Error bounds on the π population of C2 in triplet m-xylylene

m-Xylylene, C₈H₈, is the planar ring C(CH₂)–CH–C(CH₂)–CH–CH–CH, numbered 1 to 6 in that order, with C7 on C1 and C8 on C3. The ring atoms lie on a circle in the yz plane, with z pointing from its centre to C2 and numbers increasing from +z towards +y, and outside bonds are radial (120° angles within substituents). Its bonds, and their symmetric copies, are C1–C2 = 1.42, C3–C4 = 1.43, C4–C5 = 1.39, C1–C7 = 1.41 and C–H = 1.09 Å. Ĥ is the Coulomb Hamiltonian of 8 π electrons (48 more are frozen) in 8 orbitals: π₁² π₂² π₃² π₄¹ π₅¹ of Hartree–Fock (ROHF) in cc-pVDZ, and the 3 virtual π combinations closest to the STO-3G space. Its rounded integrals define a finite-basis problem, not the continuum one. Energies are in mEh, with totals counted from E(ROHF) = −307.548 Eh. The spin-averaged Fock levels are π₁ −507, π₂ −373 (24% each on C1 and C3), π₃ −352 (35% on C5), π₄ −103 (42% each on C7 and C8), π₅ −101 (37% each on C7 and C8), π₆ 264 (37% on C5), π₇ 297 (26% each on C1 and C3) and π₈ 481 (18% each on C1 and C3). Percentages are uncertified weights of orbitals on atoms and, below, of vectors in excitations i → a of the ROHF determinant (only the largest are listed).

ψ is the lowest of 1192 ³B₂ states (in C₂v), and A is the π population of C2, the number of electrons in its atomic orbital. Operators are projected on these states. Atomic orbitals are the valence STO-3G functions, projected on the active orbitals and Löwdin-orthogonalized. Enclose ⟨A⟩ in ψ from the means E, a and standard deviations σ, Δ of Ĥ, A in trial states φ: configuration interaction truncated by excitation rank. A sharp floor under the second level may be used. Bounds are rounded outwards. Widths are taken from the printed bounds; other table entries, intermediate steps and diagnostics use unrounded values.

As an exception, ratios quoted in the text come from the printed numbers. Bounds on sin θ are rounded up, and the worst-case cos θ down.

The one-electron matrix of A has the rounded eigenvalues 0 (×7), 1. Filling the unrounded ones from either end with 5 up spins and 3 down spins gives A₋ = 0 ≤ A ≤ A₊ = 2. Shell by shell, ROHF gives 2×0.1778 (π₁) + 2×0.2595 (π₃) + 0.1619 (π₄) ≈ 1.037. The determinant's Δ² = 2×0.246² (π₃ → π₆) + 2×0.208² (π₃ → π₈) + 2×0.204² (π₁ → π₆) + 2×0.172² (π₁ → π₈) + 0.205² (π₃ → π₄) + 0.195² (π₄ → π₆) + … ≈ 0.697², and its σ² = 231² is 11% π₂ π₃ → π₆ π₇, 9.8% π₁ π₃ → π₆ π₈ and 9.4% π₁ π₂ → π₇ π₈. The second ³B₂ level (28% π₂ → π₅), rounded down, is β = 66. A verified Cholesky factorization of Ĥ − β plus a rank-one term proves that only ψ lies below it (this step needs the whole matrix, and is not timed below).

Write ψ = φ cos θ + χ sin θ, with χ ⊥ φ. Any admixture of levels above β adds to the spread of φ's energy, so (Temple, Eckart) tan θ ≤ σ/(β − E), which for CISD is 90.43/(66 + 76.3): at worst, sin θ = 0.537 and cos θ = 0.8435. If B ⪰ 0 has mean b in φ, Cauchy–Schwarz gives ⟨B⟩ ≥ ⟨ψ|B|φ⟩²/b ≥ (b cos θ − Δ sin θ)²/b for a positive bracket (Weinhold). Here a = 1.018 and Δ = 0.5855. For B = A the bracket is 1.018×0.8435 − 0.5855×0.537 = 0.544, so ⟨A⟩ ≥ 0.544²/1.018 ≈ 0.29. For B = 2 − A the bracket is 0.982×0.8435 − 0.5855×0.537 = 0.514, so ⟨A⟩ ≤ 2 − 0.514²/0.982 ≈ 1.74.

The same steps for each trial state, with the milliseconds taken to find it, give:
φ | dimension | ms | E | σ | a | Δ | sin θ ≤ | lower | upper
ROHF | 1 | <0.1 | 0.0 | 231 | 1.037 | 0.697 | 0.962 | A₋ | A₊
CIS | 22 | 0.6 | −22.8 | 218 | 1.024 | 0.653 | 0.926 | A₋ | A₊
CISD | 178 | 3 | −76.3 | 90.4 | 1.018 | 0.586 | 0.537 | 0.29 | 1.74
CISDT | 594 | 36 | −81.3 | 59.0 | 1.013 | 0.568 | 0.372 | 0.52 | 1.50
CISDTQ | 1010 | 180 | −83.5 | 15.2 | 1.013 | 0.561 | 0.102 | 0.89 | 1.14
CISDTQ5 | 1173 | 230 | −83.6 | 6.35 | 1.013 | 0.561 | 0.0425 | 0.964 | 1.062

The width at CISDTQ5 is 4.1 times 0.0237, the distance from ROHF's 1.0366 to the uncertified true 1.0129.

Diagonalization (uncertified) gives E₀ = −83.60 and ⟨A⟩ = 1.0129, and locates the slack. For some of the trial states, the table compares the bound on sin θ that an exact E₀ would allow with the true value, and then shows what the error χ is made of and how much it changes ⟨A⟩:
φ | E − E₀ | Eckart's √((E − E₀)/(β − E₀)) | true sin θ | χ | unsigned cosine of χ and (A − a)φ | linear term, sin 2θ ⟨χ, Aφ⟩ | ⟨A⟩ − a
CISD | 7.3 | 0.23 | 0.10 | 56% triples | 0.044 | −0.0052 | −0.0052
CISDT | 2.3 | 0.13 | 0.042 | 87% quadruples | 0.011 | −0.00051 | −0.00053
CISDTQ | 0.11 | 0.028 | 0.0078 | 83% 5-fold excitations | 0.011 | −9.9×10⁻⁵ | −9.9×10⁻⁵
CISDTQ5 | 0.016 | 0.011 | 0.0025 | 98% 6-fold excitations | 0.00050 | −1.4×10⁻⁶ | −1.6×10⁻⁶

At CISDT, the bound on sin θ is 8.9 times the truth: it allows for an error only 150 above E₀, while the root-mean-square excitation is 1400. For CISDT, (A − a)φ is 88% singles and χ mainly quadruples, and taking the two as parallel overstates the linear term 91-fold.

With CISDTQ5's sin θ ≤ 0.0425, the same quantity at some other places (* averaged over equivalent places) is bounded too:
place | range | ROHF | a | Δ | lower | upper
C1* | [0, 2] | 0.962 | 0.973 | 0.439 | 0.934 | 1.012
C4* | [0, 2] | 1.03 | 1.010 | 0.401 | 0.974 | 1.046
C5 | [0, 2] | 0.98 | 0.99 | 0.602 | 0.94 | 1.05
C7* | [0, 2] | 0.998 | 1.014 | 0.294 | 0.987 | 1.041